Certified correlations of the spin-½ Heisenberg comb

Each cell n ∈ ℤ has spins aₙ and bₙ of length ½ (ħ = 1), and

H = Σₙ [aₙ·aₙ₊₁ + aₙ·bₙ].

Bound the mean of O = bₙ·aₙ₊₁, averaged over n, in every ground state, and then other correlations.

Bounds, including those on probabilities, are rounded outwards (lower ones down, upper ones up). Widths and probabilities come from the printed bounds.

The spectrum of O runs from −0.75 to 0.25. A matrix-product state of bond dimension χ = 48 has energy at most U = −0.85946 per cell. A ground state of H is a trial state for H + tΣₙO, so if that operator's energy is at least L(t), then t⟨O⟩ ≥ L(t) − U.

For t = 1, that operator is the sum of the translates of

K = a₁·a₂ + a₁·b₁ + b₁·a₂.

For total spin ½, with a₁ + b₁ of length 0 or 1, the matrix is [[−3/4, 0], [0, −3/4]]. The sectors of K begin at −0.75 for total spin ½ and 0.75 for 3/2. So ⟨O⟩ ≥ (−0.75 + 0.85946)/1 ≥ 0.109.

Averaged over translations, any state's density matrix on the consecutive sites b₁, a₂, b₂, a₃, b₃, a₄, b₄, a₅, b₅, a₆ (written b₁…a₆) has equal marginals on its first and last eight spins. Minimizing the energy over all such matrices, at round values of t picked with hindsight from the optimization below, gives:

t | L(t) | ⟨O⟩
−0.5 | −0.955 | ≤ 0.192
−0.2 | −0.8962 | ≤ 0.184
−0.1 | −0.8780 | ≤ 0.186
0.1 | −0.8438 | ≥ 0.156
0.2 | −0.8279 | ≥ 0.157
0.5 | −0.787 | ≥ 0.144

With t optimized for each side, and shown rounded, the interval closes as follows. Each row rests on separate certificates, which are not printed. At infinite t, H drops out, which leaves a bound on O alone, such as an end of its spectrum. Widths are fractions of the operator's spectral range.

best cluster tried of each length, by L(0) | L(0) | best t (lower, upper) | ⟨O⟩ | width | time
a₁b₁a₂ | −1.00001 | 1.0, −∞ | 0.109 to 0.25 | 14% | 0.02 s
a₁…b₂ | −1.00001 | 1.0, −∞ | 0.109 to 0.25 | 14% | 0.03 s
a₁…a₃ | −0.884 | 0.548, −2.6 | 0.136 to 0.246 | 11% | 0.04 s
b₁…a₄ | −0.872 | 0.47, −0.87 | 0.137 to 0.219 | 8.2% | 0.05 s
a₁…a₄ | −0.8668 | 0.36, −0.59 | 0.147 to 0.213 | 6.6% | 0.06 s
a₁…b₄ | −0.8668 | 0.36, −0.59 | 0.147 to 0.213 | 6.6% | 0.1 s
a₁…a₅ | −0.8619 | 0.22, −0.28 | 0.155 to 0.192 | 3.7% | 0.2 s
b₁…a₆ | −0.86046 | 0.15, −0.17 | 0.158 to 0.184 | 2.6% | 0.9 s

Without any U, b₁…a₆ allows −0.75 to 0.25; with U = −0.49999 (χ = 1), −0.251 to 0.25; with U = −0.809 (χ = 2), 0.064 to 0.237; with U = −0.8552 (χ = 4), 0.141 to 0.198.

The same method bounds other means. The last two columns, from the density matrix that gives L(0) and from the trial state, are uncertified.

operator | spectral range | proved on b₁…a₆ | width | at L(0) | trial state
aₙ·aₙ₊₁ | 1 | −0.248 to −0.205 | 4.3% | −0.227 | −0.222
aₙ·bₙ | 1 | −0.654 to −0.611 | 4.3% | −0.634 | −0.637
bₙ·aₙ₊₁ | 1 | 0.158 to 0.184 | 2.6% | 0.171 | 0.168
bₙ·bₙ₊₁ | 1 | −0.247 to −0.205 | 4.2% | −0.226 | −0.221
bₙ·aₙ₊₂ | 1 | −0.109 to −0.056 | 5.3% | −0.082 | −0.070
aₙ·aₙ₊₂ | 1 | 0.056 to 0.100 | 4.4% | 0.078 | 0.067
bₙ·bₙ₊₂ | 1 | 0.057 to 0.107 | 5.0% | 0.082 | 0.070
bₙ·aₙ₊₃ | 1 | 0.024 to 0.090 | 6.6% | 0.059 | 0.030
aₙ·aₙ₊₃ | 1 | −0.090 to −0.014 | 7.6% | −0.057 | −0.028

These averages over n have consequences. The spins aₙ and bₙ are entangled for at least some n, as −0.611 < −0.25, the limit for separable states, and form a singlet with mean probability 86.1 to 90.4%.